A massless particle in a harmonic trap with a Gaussian dimple: local-energy bounds for a nonlocal operator

In the continuum in three dimensions (ħ = c = 1), H = |p| + V(r), where |p| = √(−∇²) and V = r²/2 − 20e^(−0.5r²). Bound the lowest level E for ℓ = 0, ℓ = 1 and ℓ = 3. Gaps are relative to the kinetic energy.

Bounds are rounded outwards (lower ones down, upper ones up). Gaps come from the printed numbers.

Dividing out r^ℓ turns each sector into the radial problem in D = 3 + 2ℓ dimensions. The kernel of |p| is negative off the diagonal, so Barta's inequality survives: E ≥ inf L, with L = V + (|p|ψ)/ψ, for any positive ψ. Take ψ = z^h Q(z), with z = a²/(a² + r²), h = (D + 1)/2 and a polynomial Q. Since z^h is the Poisson kernel, |p| acts on it by a derivative in a, and further derivatives give |p|z^(h+j) = z^h Tⱼ(z)/a, with T₀ = 2hz − 1 and Tⱼ₊₁ = Tⱼ + [Tⱼ/2 − (1 − z)(hTⱼ + zTⱼ′)]/(h + j). For each number of terms, a is chosen anew and linear programs choose Q, which is rounded to integers, and interval arithmetic proves each infimum. The tables show L at a few radii, the Ritz upper bound from the same functions, and the gap between the two bounds.

For ℓ = 0, D = 3, and the recursion starts with T₀ = −1 + 4z, T₁ = −1/4 − 2z + 6z², T₂ = −1/8 − z/2 − 3z² + 8z³ and T₃ = −5/64 − z/4 − 3z²/4 − 4z³ + 10z⁴.
- a = 0.6 and Q = 1 give L = V + (−5 + 20z)/3 ≥ −15.45, tightest at r ≈ 0.37. This ψ has ⟨|p|⟩ = 5/2 and ⟨V⟩ ≈ −16.99497.
- a = 0.5 and Q = 7 − 3z give L = V + (−25 + 136z − 72z²)/(2Q) ≥ −15.38, tightest at r ≈ 0.39.
- a = 1 and Q = 8 − 33z + 41z² give L = V + (−39 + 620z − 2568z² + 2624z³)/(8Q) ≥ −15.044, tightest at r ≈ 0.31 and 0.83.
- a = 0.8 and Q = 20 − 167z + 551z² − 251z³ give L = V + (−8805 + 64400z − 789360z² + 1731840z³ − 803200z⁴)/(256Q) ≥ −15.027, tightest at r ≈ 0 and 0.50.
- a = 1.2 and Q = 284 − 2595z + 9338z² − 15545z³ + 11496z⁴ − 1198z⁵ give L ≥ −15.0064, tightest at r ≈ 0.34.
terms | L(0.08) | L(0.2) | L(0.4) | L(1) | L(2) | lower | upper | gap | lower bound's time
1 | −15.05 | −15.25 | −15.43 | −11.53 | −1.82 | −15.45 | −14.494 | 29% | 8 ms
2 | −15.13 | −15.20 | −15.37 | −11.68 | −1.97 | −15.38 | −14.847 | 16% | 0.2 s
3 | −15.026 | −15.037 | −15.038 | −14.702 | −0.57 | −15.044 | −14.9863 | 1.8% | 0.2 s
4 | −15.018 | −15.001 | −15.017 | −14.843 | −6.855 | −15.027 | −15.0027 | 0.75% | 0.3 s
6 | −15.0019 | −15.0045 | −15.0060 | −14.9501 | −9.008 | −15.0064 | −15.00338 | 0.093% | 0.5 s
With up to eight terms Ritz reaches −15.00339, which leaves a gap of 0.093% of the kinetic energy, itself about 3.25.

For ℓ = 1, D = 5, and the recursion starts with T₀ = −1 + 6z, T₁ = −1/6 − 2z + 8z², T₂ = −1/16 − 3z/8 − 3z² + 10z³ and T₃ = −1/32 − 3z/20 − 3z²/5 − 4z³ + 12z⁴.
- a = 0.6 and Q = 1 give L = V + (−5 + 30z)/3 ≥ −13.3, tightest at r ≈ 0.51. This ψ has ⟨|p|⟩ = 25/6 and ⟨V⟩ ≈ −16.792.
- a = 0.8 and Q = 1 + 3416z give L = V + (−8555 − 102390z + 409920z²)/(12Q) ≥ −13.16, tightest at r ≈ 0.44.
- a = 1 and Q = 3 − 14z + 19z² give L = V + (−89 + 1866z − 8112z² + 9120z³)/(48Q) ≥ −12.889, tightest at r ≈ 0.47.
- a = 1.2 and Q = 131 − 1170z + 4126z² − 6987z³ + 5452z⁴ − 1071z⁵ give L ≥ −12.8536, tightest at r ≈ 0.42 and 0.80.
- With four terms the search removed under 15% of the error, so no bound is listed.
terms | L(0.1) | L(0.3) | L(0.6) | L(1.2) | L(3) | lower | upper | gap | lower bound's time
1 | −11.83 | −12.74 | −13.19 | −8.68 | 3.00 | −13.3 | −12.625 | 15% | 7 ms
2 | −12.76 | −13.05 | −12.95 | −9.11 | −0.68 | −13.16 | −12.824 | 7.3% | 0.1 s
3 | −12.763 | −12.848 | −12.868 | −11.724 | 4.58 | −12.889 | −12.8390 | 1.1% | 0.2 s
6 | −12.8430 | −12.8514 | −12.8516 | −12.7591 | 4.96 | −12.8536 | −12.85031 | 0.071% | 0.5 s
With up to eight terms Ritz reaches −12.85034, which leaves a gap of 0.071% of the kinetic energy, itself about 4.62.

For ℓ = 3, D = 9, and the recursion starts with T₀ = −1 + 10z, T₁ = −1/10 − 2z + 12z², T₂ = −1/40 − z/4 − 3z² + 14z³ and T₃ = −1/112 − z/14 − 3z²/7 − 4z³ + 16z⁴.
- a = 0.8 and Q = 1 give L = V + (−5 + 50z)/4 ≥ −9.81, tightest at r ≈ 0.55. This ψ has ⟨|p|⟩ = 45/8 and ⟨V⟩ ≈ −14.55598.
- a = 0.8 and Q = 1 + 4043z give L = V + (−4053 − 80760z + 485160z²)/(8Q) ≥ −9.66, tightest at r ≈ 0.66.
- a = 1 and Q = 2 − 13z + 24z² give L = V + (−13 + 400z − 2280z² + 3360z³)/(10Q) ≥ −9.442, tightest at r ≈ 0.65.
- a = 1 and Q = 8 − 43z + 74z² − 29z³ give L = V + (−2963 + 83760z − 406320z² + 645120z³ − 259840z⁴)/(560Q) ≥ −9.384, tightest at r ≈ 0.54.
terms | L(0.12) | L(0.4) | L(0.8) | L(1.5) | L(4) | lower | upper | gap | lower bound's time
1 | −8.87 | −9.63 | −9.20 | −3.85 | 7.22 | −9.81 | −8.930 | 13% | 5 ms
2 | −7.81 | −9.04 | −9.45 | −5.11 | 2.85 | −9.66 | −9.322 | 5.0% | 0.1 s
3 | −8.780 | −9.227 | −9.366 | −8.271 | 8.25 | −9.442 | −9.3520 | 1.3% | 0.2 s
4 | −9.332 | −9.370 | −9.360 | −3.823 | 8.21 | −9.384 | −9.3520 | 0.47% | 0.3 s
With up to eight terms Ritz reaches −9.3545, which leaves a gap of 0.43% of the kinetic energy, itself about 6.80.

The step from ℓ = 0 to ℓ = 1 is between 2.1497 and 2.1561.